Ground-state bootstrap of an anharmonic well in a magnetic field

A spinless particle of unit mass and charge moves in ℝ², with ħ = 1, in a uniform field B = 3 across the plane. H = ½(p − A)² + V, with A = ½B(−y, x) and
  V = 0.5(x² + y²) + 0.25(x²y − y³/3) + 0.1(x⁴ + y⁴).
Bound the ground energy E₀ on both sides.

Bounds, including those on V and trial energies, are rounded outwards (lower ones down, upper ones up). Widths, growth factors and percentages come from the printed numbers, and keep two significant digits.

Expanded,
  H = 0.5p_x² + 0.5p_y² − 1.5xp_y + 1.5yp_x + 0.1x⁴ + 0.1y⁴ + 0.25x²y − (1/12)y³ + 1.625x² + 1.625y².
Means are averaged over the symmetry x → −x with complex conjugation. The equations of motion are
  i[H, x] = p_x + 1.5y
  i[H, y] = p_y − 1.5x
  i[H, p_x] = 1.5p_y − 0.4x³ − 0.5xy − 3.25x
  i[H, p_y] = −1.5p_x − 0.4y³ − 0.25x² + 0.25y² − 3.25y
and stationarity gives
  O = x: ⟨p_x⟩ + 1.5⟨y⟩ = 0
  O = p_y: −1.5⟨p_x⟩ − 0.4⟨y³⟩ − 0.25⟨x²⟩ + 0.25⟨y²⟩ − 3.25⟨y⟩ = 0
  O = xy: ⟨xp_y⟩ + ⟨yp_x⟩ − 1.5⟨x²⟩ + 1.5⟨y²⟩ = 0
  O = xp_x: ⟨p_x²⟩ + 1.5⟨xp_y⟩ + 1.5⟨yp_x⟩ − 0.4⟨x⁴⟩ − 0.5⟨x²y⟩ − 3.25⟨x²⟩ = 0
  O = yp_y: ⟨p_y²⟩ − 1.5⟨xp_y⟩ − 1.5⟨yp_x⟩ − 0.4⟨y⁴⟩ − 0.25⟨x²y⟩ + 0.25⟨y³⟩ − 3.25⟨y²⟩ = 0
No operator lowers the ground energy, so ⟨O†[H, O]⟩ ≥ 0:
  O = x − iy: −⟨xp_y⟩ + ⟨yp_x⟩ + 1.5⟨x²⟩ + 1.5⟨y²⟩ + 1 ≥ 0
  O = p_x + ip_y: −1.5⟨p_x²⟩ − 1.5⟨p_y²⟩ + 0.4⟨x³p_y⟩ − 0.4⟨y³p_x⟩ − 0.25⟨x²p_x⟩ + 0.5⟨xyp_y⟩ + 0.25⟨y²p_x⟩ + 3.25⟨xp_y⟩ − 3.25⟨yp_x⟩ + 0.6⟨x²⟩ + 0.6⟨y²⟩ + 3.25 ≥ 0
  O = p_x − ip_y: 1.5⟨p_x²⟩ + 1.5⟨p_y²⟩ − 0.4⟨x³p_y⟩ + 0.4⟨y³p_x⟩ + 0.25⟨x²p_x⟩ − 0.5⟨xyp_y⟩ − 0.25⟨y²p_x⟩ − 3.25⟨xp_y⟩ + 3.25⟨yp_x⟩ + 0.6⟨x²⟩ + 0.6⟨y²⟩ + 3.25 ≥ 0
  O = p_x − ix: −⟨p_x²⟩ + 1.5⟨xp_y⟩ − 1.5⟨yp_x⟩ − 0.4⟨x⁴⟩ − 0.5⟨x²y⟩ − 2.65⟨x²⟩ + 0.25⟨y⟩ + 2.125 ≥ 0
  O = p_y − iy: −⟨p_y²⟩ + 1.5⟨xp_y⟩ − 1.5⟨yp_x⟩ − 0.4⟨y⁴⟩ − 0.25⟨x²y⟩ + 0.25⟨y³⟩ − 2.65⟨y²⟩ − 0.25⟨y⟩ + 2.125 ≥ 0
Products of x and p are Weyl-ordered.

The lowest Landau level and V ≥ −0.001, which a sum of squares proves, give E₀ ≥ 1.499. With mixed moments, H equals 1.81 + v†Gv, where the positive pivots of G's Gaussian elimination show that it is a sum of squares:
  v = (ip_y, p_x, y², x², y, ix, 1), G = [0.5, 0.4092, −0.0227, 0.06806, 0.9159, −0.75, −0.01236; 0.4092, 0.5, 0, 0, 0.75, −0.9158, 0; −0.0227, 0, 0.1, 0, −1/24, 0.0001, −0.02738; 0.06806, 0, 0, 0.1, 0.125, −0.0002, −0.02732; 0.9159, 0.75, −1/24, 0.125, 1.67976, −1.375, −0.0227; −0.75, −0.9158, 0.0001, −0.0002, −1.375, 1.67964, 0.00004; −0.01236, 0, −0.02738, −0.02732, −0.0227, 0.00004, 0.0217], pivots ≈ 0.50, 0.17, 0.097, 0.071, 0.0020, 0.0022, 0.0067
So E₀ ≥ 1.81.

By themselves, squares O†O with O above weight 2 add nothing, since their leading terms can't cancel. They count in the rows that impose both ⟨O†O⟩ ≥ 0 and ⟨O†[H, O]⟩ ≥ 0. The weights are 1 for x and y and 2 for each momentum. The table has the least and greatest ⟨H⟩ that the constraints allow, for all O up to a weight, from exactly checked semidefinite duals. The width between them is relative to E₀ − min V ≈ 1.85.

constraints | free moments | lower | upper | width | seconds
squares only | 16 | 1.817 | none | — | 0.01
both, weight 2 | 13 | 1.817 | 1.893 | 0.041 | 0.03
both, weight 3 | 27 | 1.844970 | 1.84568 | 3.8×10⁻⁴ | 0.07
both, weight 4 | 43 | 1.84503338 | 1.8450349 | 8.2×10⁻⁷ | 0.3

A trial state with 46 oscillator states a mode gives E₀ ≤ 1.84503343. With constraints left out at weight 3, each bound's distance from the opposite end of the best interval, [1.84503338, 1.84503343], grows by the factor in brackets:

restriction | lower | upper
momenta appear in no product | 1.8434 (×26) | 1.885 (×62)
no O above weight 2 mixes variables | 1.84486 (×2.7) | 1.8469 (×2.9)
⟨O†[H, O]⟩ ≥ 0 only to weight 2, stationarity kept | 1.817 (×440) | 1.893 (×74)
⟨O†O⟩ only to weight 2 | 1.817 (×440) | 1.888 (×66)

With ⟨H⟩ at most the trial state's energy, the constraints bound other means, beside uncertified values.

mean of | certified at weight 3 | an optimum with squares only
L = xp_y − yp_x | [0.00317, 0.00398] | 0 within 10⁻⁴
x² + y² | [0.53257, 0.53309] | 0.55
y | [−0.00268, −0.00224] | 0 within 10⁻⁴
x² − y² | [−0.00019, 0.00054] | 0 within 10⁻⁴
(x² + y²)² | [0.5630, 0.5664] | 0.30

The trial states (x + iy)ᵐ exp(−(x² + y²)/4v) have energies
  m = 0: 0.25/v + 3.25v + 0.6v² ≤ 1.848 at v = 0.26
  m = 1: 0.5/v − 1.5 + 6.5v + 1.8v² ≤ 2.235 at v = 0.26
At B = 0, weight 3 and a trial state put the ground energy in [1.11512, 1.11549], so the diamagnetic shift is in [0.729543, 0.729914]. Keeping the zero-field state adds B²⟨x² + y²⟩/8 ≈ 0.935, which is 28% above the shift's upper bound. In other fields, at weight 3:

B | E₀ | ⟨xp_y − yp_x⟩
1.5 | [1.3308, 1.3330] | [0.0020, 0.0051]
4.5 | [2.48548, 2.48576] | [0.0029, 0.0045]
6 | [3.17652, 3.17666] | [0.0026, 0.0038]